Weighted clusters for the spin-1/2 Heisenberg model on a planar tiling (3⁶; 3².5²; 5³; 5⁴), J = (1, 1, 1, 1)

Spins 1/2 sit on an infinite planar tiling with the polygons (3⁶; 3².5²; 5³; 5⁴) around its vertices. Its 2D cell has twelve sites (A, B1 to B3, C1 to C6, D1, D2), and C3(−1,1) is C3 shifted by (−1,1) cells. Each cell's 24 bonds form four symmetry classes:
class 1, J₁ = 1: B1–C1, B1–C3(−1,1), B2–C5, B2–C6(0,1), B3–C2(−1,0), B3–C4 (making three-site paths)
class 2, J₂ = 1: B1–D1, B1–D2, B2–D1(1,0), B2–D2, B3–D1, B3–D2(0,−1) (making a connected net)
class 3, J₃ = 1: C1–C4, C1–C5, C2–C3, C2–C5, C3–C6, C4–C6 (making hexagons)
class 4, J₄ = 1: A–C1, A–C2, A–C3, A–C4, A–C5, A–C6 (making six-arm stars)
H = Σ J Sᵢ·Sⱼ counts each bond once, with ħ = 1. Bound the ground-state energy per site, e.

Bounds are rounded outwards (lower ones down, upper ones up). Unless stated otherwise, gaps and percentages come from the printed numbers.

Let c₁, c₂, c₃, c₄ be the means of ⟨S·S⟩ over each class. Then e = 0.5 c₁ + 0.5 c₂ + 0.5 c₃ + 0.5 c₄. Adding angular momenta shows 3c₂ ≥ −5/4 on a three-arm star (D1, B1, B3, B2(−1,0)), c₁ + 2c₃ ≥ −5/4 on a three-arm star (C1, B1, C4, C5), 2c₁ + 2c₂ ≥ −3/2 on a four-arm star (B1, C1, D1, D2, C3(−1,1)) and c₃ + 2c₄ ≥ −3/4 on a triangle (A, C1, C5). Multiplying by 1/24, 0.125, 0.1875 and 0.25 and summing gives e ≥ −0.6771.

Any state bounds e from above. These repeat a unit along the given cell vectors, perhaps with commuting or disjoint gates on top, so that interval arithmetic can evaluate them on the infinite lattice.
optimized unit | repeated by | e ≤
24 unentangled spins | (1,0) (1,−2) | −0.3342
24 spins with 48 commuting gates exp(−iθSᶻSᶻ), one a bond, in local axes | (1,0) (1,−2) | −0.4681
one 12-site cluster | (1,0) (0,1) | −0.4785
one 12-site cluster joined by two 3-site and one 2-site gate | (1,0) (0,1) | −0.5042

For Anderson's cluster bound, spread one cell's total couplings, 6 for c₁, 6 for c₂, 6 for c₃ and 6 for c₄, over the matching terms in a cluster, to make an operator W. Averaged over its symmetry copies, ⟨W⟩ = 12e in the ground state, so e ≥ λ/12 for its lowest eigenvalue λ. The weights can be tuned, and other terms added with weights that cancel over equivalent places, since neither changes that average. These are four of 34 clusters tried with tuned weights, each the best trade-off of bound and simplicity in its size range, except IV, picked as a weaker contrast:
I, B1 with its four neighbours and three further sites: B1, C3(−1,1), C1, D1, D2, A(−1,1), C2(−1,1), C6(−1,1)
II, a triangle with four of its six neighbours and three further sites: A, C1, C5, B1, B2, D2, C2, C4, D1, D1(1,0)
III, C1 with its four neighbours and eight further sites: C1, A, B1, C3, C3(−1,1), C4, C5, C2, C6, B2, B3, D1, D2
IV, D1 with its three neighbours and nine further sites: D1, B1, B3, B2(−1,0), C1, C4, C2(−1,0), C5(−1,0), C3(−1,1), C6(−1,1), A, A(−1,0), A(−1,1)

The table has certified lower bounds on e, with the number of free weights in brackets. The gap is from a row's best bound to the best trial state's energy, relative to that energy's magnitude, 0.5042.
cluster | sites | bonds by class | equal weights | tuned weights | added pair terms | added four-site terms | gap | seconds
I | 8 | 2+2+2+3 | −0.7106 | −0.6210 (2) | −0.5824 (4) | −0.5802 (8) | 15% | 0.2
II | 10 | 2+4+3+4 | −0.6259 | −0.5941 (3) | −0.5841 (8) | −0.5761 (56) | 14% | 1
III | 13 | 4+4+6+6 | −0.6197 | −0.5708 (8) | −0.5551 (22) | not run | 10% | 3
IV | 13 | 6+3+3+6 | −0.6082 | none free | none free | none free | 21% | 0.6
On III, tuned weights close 42% of the gap from −0.6197 and added pair terms 14%. The 10 sites of II beat the 13 of IV by 0.0321.

Number the sites of III from 1 to 13. Each row's terms share its weight evenly.
for | terms | equal weight | mean in a ground state of that W | tuned weight
c₁ | 1–3 | 1.5 | −0.191 | 2.78
c₁ | 3–5 | 1.5 | −0.522 | 0.99
c₁ | 6–11, 7–10 | 3 | −0.352 | 2.23
c₂ | 3–12, 3–13 | 3 | −0.258 | 4.64
c₂ | 10–13, 11–12 | 3 | −0.556 | 1.36
c₃ | 1–6, 1–7 | 2 | −0.192 | 3.9
c₃ | 4–8, 4–9 | 2 | −0.413 | 0.12
c₃ | 6–9, 7–8 | 2 | −0.379 | 1.98
c₄ | 1–2 | 1 | −0.408 | 1.44
c₄ | 2–4 | 1 | −0.066 | 0.28
c₄ | 2–6, 2–7 | 2 | −0.068 | 2.95
c₄ | 2–8, 2–9 | 2 | −0.146 | 1.33
Equal weights let c₄ be −0.408 on 1–2 but −0.066 on the equivalent 2–4. Tuning gives these two terms the weights 1.4 and 0.28, and both means become −0.152 in a mixture of the tuned W's lowest states. For total Sᶻ = 1/2, 3/2, 5/2, 7/2, 9/2, W's lowest levels are −6.8493, −6.8493, −6.7186, −6.2141, −3.6514, and no other sector goes below the least of them. With these rounded weights, interval Cholesky factorization proves W ≥ −6.8493, so e ≥ −0.5708.

That optimum still tells apart operators that the lattice makes equivalent. Added terms equalize the sets (a), (b) and (c) in turn, each the best of up to four tried, using six of the 14 further free weights.
set | added terms | mean just before its turn | weight
(a) | S·S on 1–12, 1–13 | 0.092 | −0.12
(a) | S·S on 5–12, 5–13 | 0.204 | 1.17
(a) | S·S on 6–12, 7–13 | 0.040 | −1.05
(b) | S·S on 1–10, 1–11 | −0.035 | −0.98
(b) | S·S on 3–6, 3–7 | 0.028 | 0.92
(b) | S·S on 8–10, 9–11 | −0.002 | 0.06
(c) | S·S on 3–8, 3–9 | −0.063 | 0.61
(c) | S·S on 4–10, 4–11 | −0.173 | −0.15
(c) | S·S on 6–10, 7–11 | −0.141 | −0.46
The twelve earlier weights are now 3.18, 1.93, 0.89, 5.28, 0.72, 3.95, 0.38, 1.67, 1.81, 0.38, 2.65, 1.16. With this rounding, W ≥ −6.6798, so e ≥ −0.5567, a gain of 0.0141. With unrounded weights, the three steps bring 68%, 16% and 16% of the gain. The table's −0.5551 comes from a separate certificate, with all 22 free weights tuned to seven decimals.

The best lower bound is the table's entry for III with added pair terms, whose certificate isn't printed. So −0.5551 ≤ e ≤ −0.5042, which is 0.1700 to 0.2209 below the unentangled state's −0.3342. Diagonalizing 12 sites with periods (1,0) (0,1) gives an uncertified −0.5366.
uncertified mean | optimum of cluster III | best trial state | difference × coefficient in e
c₁ | −0.2295 | −0.1614 | 0.0341
c₂ | −0.3909 | −0.3504 | 0.0203
c₃ | −0.3317 | −0.3438 | −0.0061
c₄ | −0.1581 | −0.1528 | 0.0027
The last column adds up to 0.0510, which differs from cluster III's gap of 0.0509 owing to rounding.

Retuning cluster III, without added terms, at other values of J₂ gives these bounds, beside its uncertified means:
J₂ | e ≥ | c₁ | c₂ | c₃ | c₄
0.25 | −0.4531 | −0.45 | −0.17 | −0.26 | −0.16
0.5 | −0.4804 | −0.39 | −0.27 | −0.27 | −0.16
0.75 | −0.5211 | −0.30 | −0.37 | −0.31 | −0.15
1.25 | −0.6239 | −0.21 | −0.43 | −0.34 | −0.15
1.5 | −0.6783 | −0.20 | −0.44 | −0.34 | −0.16
2 | −0.7894 | −0.18 | −0.45 | −0.34 | −0.16
Used as a trial state at another J₂, the original ground state has energy e + (0.5 c₂)(J₂ − 1), which can't be below that row's bound. Since e ≤ −0.5042, J₂ = 2 gives c₂ ≥ (−0.7894 + 0.5042)/0.5 ≥ −0.571 and J₂ = 0.25 gives c₂ ≤ (−0.4531 + 0.5042)/(−0.375) ≤ −0.136.